An electron in a disc with a magnetic field, a flux line and a Robin wall: local-energy bounds

In effective atomic units, H = ½(−i∇ + A)² acts in the 2D continuum region r < 8, with ∂ψ/∂r = −½ψ at r = 8. The vector potential A_φ = 0.025r + (1/3)/r describes a uniform field B = 0.05 and a line of 1/3 flux quanta at the centre. States go as e^(imφ). The wave function is regular at r = 0. Bound E, the lowest level with m = −1, from both sides. Levels are counted within that sector.

Bounds, including intermediate ones, are rounded outwards (lower ones down, upper ones up). Gaps and shortfalls come from the printed numbers.

Here ½(m/r + A_φ)² = (2/9)/r² − 1/60 + 0.0003125r², so the kinetic energy has angular momentum 2/3. Since −1/60 + 0.0003125r² ≥ −1/60, and the lowest level without it is at least 0.05754, E ≥ 0.04087.

Put r = 8x and write the radial function as r^(2/3) f(x). On 0 < x < 1,
  Hf = [−75x f″ − 175f′ − (160x − 192x³)f]/(9600x).
The boundary condition is f′(1) = −(14/3)f(1). If f > 0 inside, E lies between the extremes of the local energy e = Hf/f (Barta). For e to stay finite, f needs f′(0) = 0.

Degree 2 allows:
  f = 10 − 7x²,
  f′ = −14x,
  f″ = −14,
  9600x·Hf = 1900x + 3040x³ − 1344x⁵,
  e = (475 + 760x² − 336x⁴)/(24000 − 16800x²).
Expand both polynomials in x^j(1 − x)^(4 − j):
j | numerator | denominator | ratio
0 | 475 | 24000 | 0.020
1 | 1900 | 96000 | 0.020
2 | 3610 | 127200 | 0.028
3 | 3420 | 62400 | 0.055
4 | 899 | 7200 | 0.125
The denominators are positive, so f has no other zero and e is a weighted mean of the ratios. Rows 0 and 4, rounded outwards, prove 0.019 ≤ E ≤ 0.125.

Degree 5 does better:
  f = 15 − 19x² + 11x⁴ − 4x⁵,
  f′ = −38x + 44x³ − 20x⁴,
  f″ = −38 + 132x² − 80x³,
  9600x·Hf = 7100x − 11680x³ + 9500x⁴ − 5408x⁵ + 640x⁶ + 2112x⁷ − 768x⁸,
  e = (1775 − 2920x² + 2375x³ − 1352x⁴ + 160x⁵ + 528x⁶ − 192x⁷)/(36000 − 45600x² + 26400x⁴ − 9600x⁵).
Expand both polynomials in x^j(1 − x)^(7 − j):
j | numerator | denominator | ratio
0 | 1775 | 36000 | 0.04931
1 | 12425 | 252000 | 0.04931
2 | 34355 | 710400 | 0.04836
3 | 49900 | 1032000 | 0.04835
4 | 41073 | 830400 | 0.04946
5 | 18429 | 369600 | 0.04986
6 | 4117 | 84000 | 0.04901
7 | 374 | 7200 | 0.05194
Rows 3 and 7, rounded outwards, prove 0.04835 ≤ E ≤ 0.05195.

The next level in the sector is Δ ≈ 0.180 higher. Polynomials fitted to flatten e about a numerical solution's energy, checked exactly, give:
degree | lower | upper | gap/Δ | seconds
4 | 0.0459 | 0.0531 | 0.040 | 0.009
6 | 0.04920 | 0.04943 | 0.0013 | 0.01
8 | 0.0493169 | 0.0493212 | 2.4e-5 | 0.01
10 | 0.049319049 | 0.049319105 | 3.1e-7 | 0.02

At E ≈ 0.04932 the eigenfunction's series begins 1 − 1.27x² + 0.622x⁴, and f/15 begins 1 − 1.27x² + 0.733x⁴ − 0.267x⁵. The printed f of degree 5 has ⟨r⟩ ≈ 4.907, against 4.899 for the eigenfunction (both uncertified). Its bounds are 0.020 Δ apart, while its mean energy is only 7.4e-6 Δ above E (from unrounded values). The comparison bound falls short of the best upper bound by 0.047 Δ (potential's minimum).

Local-energy bounds on the lowest level at five values of m:
m | lower | upper
1 | 0.13773 | 0.13774
0 | 0.05779 | 0.05780
−1 | 0.04931 | 0.04932
−2 | 0.08465 | 0.08466
−3 | 0.13642 | 0.13643
So E lies below every level of m = 1, 0, −2 and −3.